What does it cost to align the spins of Cs²⁴⁺?

Cs²⁴⁺ (gallium-like caesium) has 31 electrons and a fixed nucleus, with H = Σᵢ(−½∇ᵢ² − 55/rᵢ) + W (continuum, nonrelativistic, atomic units), where W sums 1/rᵢⱼ over 465 pairs. Bound the lowest energy E(S) at total spin S = 1/2, 5/2, 11/2, 15/2, 19/2, 21/2, 23/2, 29/2 and 31/2, and compare it with the ground state's, E₀.

Bounds, including those on the percentage cost of full polarization, are rounded outwards (lower ones down, upper ones up). Gaps and percentages come from the printed numbers.

The Hartree–Fock determinant [Ar] 3d¹⁰ 4s² 4p ²P° gives E₀ ≤ −7287. A multiplet of spin S or more has a component with 31/2 + S electrons up and 31/2 − S down, which fill levels separately. Without W, shell n holds n² of each at −1512.5/n²:

S | up, by shell | down, by shell | Σ 1/(2n²) | E(S) ≥
1/2 | 1 + 4 + 9 + 2 | 1 + 4 + 9 + 1 | 99/32 | −9359
5/2 | 1 + 4 + 9 + 4 | 1 + 4 + 8 | 221/72 | −9286
11/2 | 1 + 4 + 9 + 7 | 1 + 4 + 5 | 863/288 | −9065
15/2 | 1 + 4 + 9 + 9 | 1 + 4 + 3 | 283/96 | −8918
19/2 | 1 + 4 + 9 + 11 | 1 + 4 + 1 | 835/288 | −8771
21/2 | 1 + 4 + 9 + 12 | 1 + 4 | 23/8 | −8697
23/2 | 1 + 4 + 9 + 13 | 1 + 3 | 89/32 | −8414
29/2 | 1 + 4 + 9 + 16 | 1 | 5/2 | −7563
31/2 | 1 + 4 + 9 + 16 + 1 | 0 | 101/50 | −6111

This already excludes S = 31/2 for the ground state. Smearing the 31 electrons to Gaussians of width s lowers their repulsion, and their difference from a screening charge (charges q shaped like exp(−r²/a²)) has a positive Coulomb energy. Dropping that square gives Onsager's inequality W ≥ Σᵢu(rᵢ) − D, with u(r) = maxₛ[Σq erf(r/√(a² + s²))/r − 1/(√(2π)s)] and D = ΣΣqq′/√(π(a² + a′²)). That leaves independent electrons, whose lowest levels we add up. In −½∇² − 55/r + u with no condition on the spin, (q, a) = (1.7, 0.027), (6.1, 0.079), (16.8, 0.22), (6.3, 0.47) gives D ≤ 1903.15 and, per electron, the lower bounds 1s² −1304.47, 2s² −226.25, 2p⁶ −216.15, 3s² −68.79, 3p⁶ −64.34, 3d¹⁰ −55.92, 4s² −31.05, 4p −29.24, so E₀ ≥ −5532.50 − 1903.15 ≥ −7436.

Refitting the screening for each S, and taking a determinant of that spin, brackets each excitation energy:

S | determinant | E(S) ≤ | E(S) ≥ | E(S) − E₀
1/2 | [Ar] 3d¹⁰ 4s² 4p | −7287 | −7436 | 0 to 149
5/2 | [Ar] 3d⁹ 4s 4p³ | −7261 | −7407 | 0 to 175
11/2 | [Ar] 3d⁶ 4s 4p³ 4d³ | −7172 | −7311 | 0 to 264
15/2 | [Ne] 3s² 3p⁵ 3d⁵ 4s 4p³ 4d⁵ | −7102 | −7235 | 52 to 334
19/2 | [Ne] 3s² 3p³ 3d⁵ 4s 4p³ 4d⁵ 4f² | −7015 | −7141 | 146 to 421
21/2 | [Ne] 3s 3p³ 3d⁵ 4s 4p³ 4d⁵ 4f³ | −6967 | −7090 | 197 to 469
23/2 | 1s² 2s² 2p⁵ 3s 3p³ 3d⁵ 4s 4p³ 4d⁵ 4f⁴ | −6766 | −6881 | 406 to 670
29/2 | 1s² 2s 2p³ 3s 3p³ 3d⁵ 4s 4p³ 4d⁵ 4f⁷ | −6130 | −6220 | 1067 to 1306
31/2 | 1s 2s 2p³ 3s 3p³ 3d⁵ 4s 4p³ 4d⁵ 4f⁷ 5s | −4804 | −4875 | 2412 to 2632

Here are the certificates for four of these rows. For S = 11/2, (q, a) = (1.7, 0.027), (6.1, 0.078), (13.2, 0.21), (10, 0.51) and D ≤ 1750.21 (the unrounded sum of self-energies near 42.7, 190, 331, 78.2 and cross terms near 142, 120, 37.6, 406, 133, 270). For S = 15/2, (q, a) = (1.7, 0.027), (6, 0.078), (11.3, 0.2), (11.9, 0.51) and D ≤ 1673.37 (the unrounded sum of self-energies near 42.7, 184, 255, 111 and cross terms near 139, 107, 44.7, 356, 156, 277). For S = 23/2, (q, a) = (1.7, 0.027), (5.3, 0.079), (8.8, 0.19), (15.1, 0.49) and D ≤ 1524.56 (the unrounded sum of self-energies near 42.7, 142, 163, 186 and cross terms near 122, 88.0, 59.0, 256, 182, 285). For S = 31/2, (q, a) = (1.4, 0.04), (4.1, 0.1), (9.2, 0.24), (16.1, 0.5) and D ≤ 1215.83 (the unrounded sum of self-energies near 19.5, 67.1, 141, 207 and cross terms near 60.1, 59.7, 50.7, 164, 146, 301). Lower bounds on the filled levels:

subshell | S = 11/2 | S = 15/2 | S = 23/2 | S = 31/2
1s | 1↑ 1↓ −1311.74 | 1↑ 1↓ −1316.04 | 1↑ 1↓ −1329.06 | 1↑ −1375.39
2s | 1↑ 1↓ −233.28 | 1↑ 1↓ −236.93 | 1↑ 1↓ −245.32 | 1↑ −266.29
2p | 3↑ 3↓ −223.32 | 3↑ 3↓ −227.12 | 3↑ 2↓ −236.40 | 3↑ −260.96
3s | 1↑ 1↓ −72.97 | 1↑ 1↓ −75.17 | 1↑ −78.66 | 1↑ −85.63
3p | 3↑ 3↓ −68.71 | 3↑ 2↓ −71.02 | 3↑ −74.81 | 3↑ −82.67
3d | 5↑ 1↓ −60.89 | 5↑ −63.47 | 5↑ −67.88 | 5↑ −76.84
4s | 1↑ −32.40 | 1↑ −33.22 | 1↑ −34.25 | 1↑ −36.42
4p | 3↑ −30.61 | 3↑ −31.45 | 3↑ −32.55 | 3↑ −34.91
4d | 3↑ −27.46 | 5↑ −28.35 | 5↑ −29.53 | 5↑ −31.98
4f | empty | empty | 4↑ −25.89 | 7↑ −27.88
5s | empty | empty | empty | 1↑ −19.81

So E(11/2) ≥ −5560.11 − 1750.21 ≥ −7311, E(15/2) ≥ −5560.77 − 1673.37 ≥ −7235, E(23/2) ≥ −5356.36 − 1524.56 ≥ −6881 and E(31/2) ≥ −3658.42 − 1215.83 ≥ −4875. As −7235 > −7287, every ground state of Cs²⁴⁺ has S ≤ 13/2. S = 11/2 is not excluded: its determinant is 115 above the best one, but its gap is 139. Between neighbouring rows the bounds prove E(21/2) < E(23/2), E(23/2) < E(29/2) and E(29/2) < E(31/2).

Each gap, split by evaluating the steps in the determinant, against its exchange energy X (uncertified):

S | gap | smearing loss | dropped square | the rest | X | gap/X
1/2 | 149 | 66 | 81 | 2 | 159 | 0.94
5/2 | 146 | 64 | 80 | 2 | 158 | 0.92
11/2 | 139 | 61 | 76 | 2 | 153 | 0.91
15/2 | 133 | 58 | 73 | 2 | 152 | 0.88
19/2 | 126 | 55 | 70 | 1 | 151 | 0.83
21/2 | 123 | 53 | 68 | 2 | 152 | 0.81
23/2 | 115 | 49 | 64 | 2 | 147 | 0.78
29/2 | 90 | 37 | 51 | 2 | 141 | 0.64
31/2 | 71 | 26 | 43 | 2 | 127 | 0.56

From S = 1/2 to 31/2 the antiparallel pairs, which no Fermi hole keeps apart, go from 240 to 0, and the smearing loss from 42% to 20% of X. Full polarization costs between 33.1% and 35.4% of the total binding energy.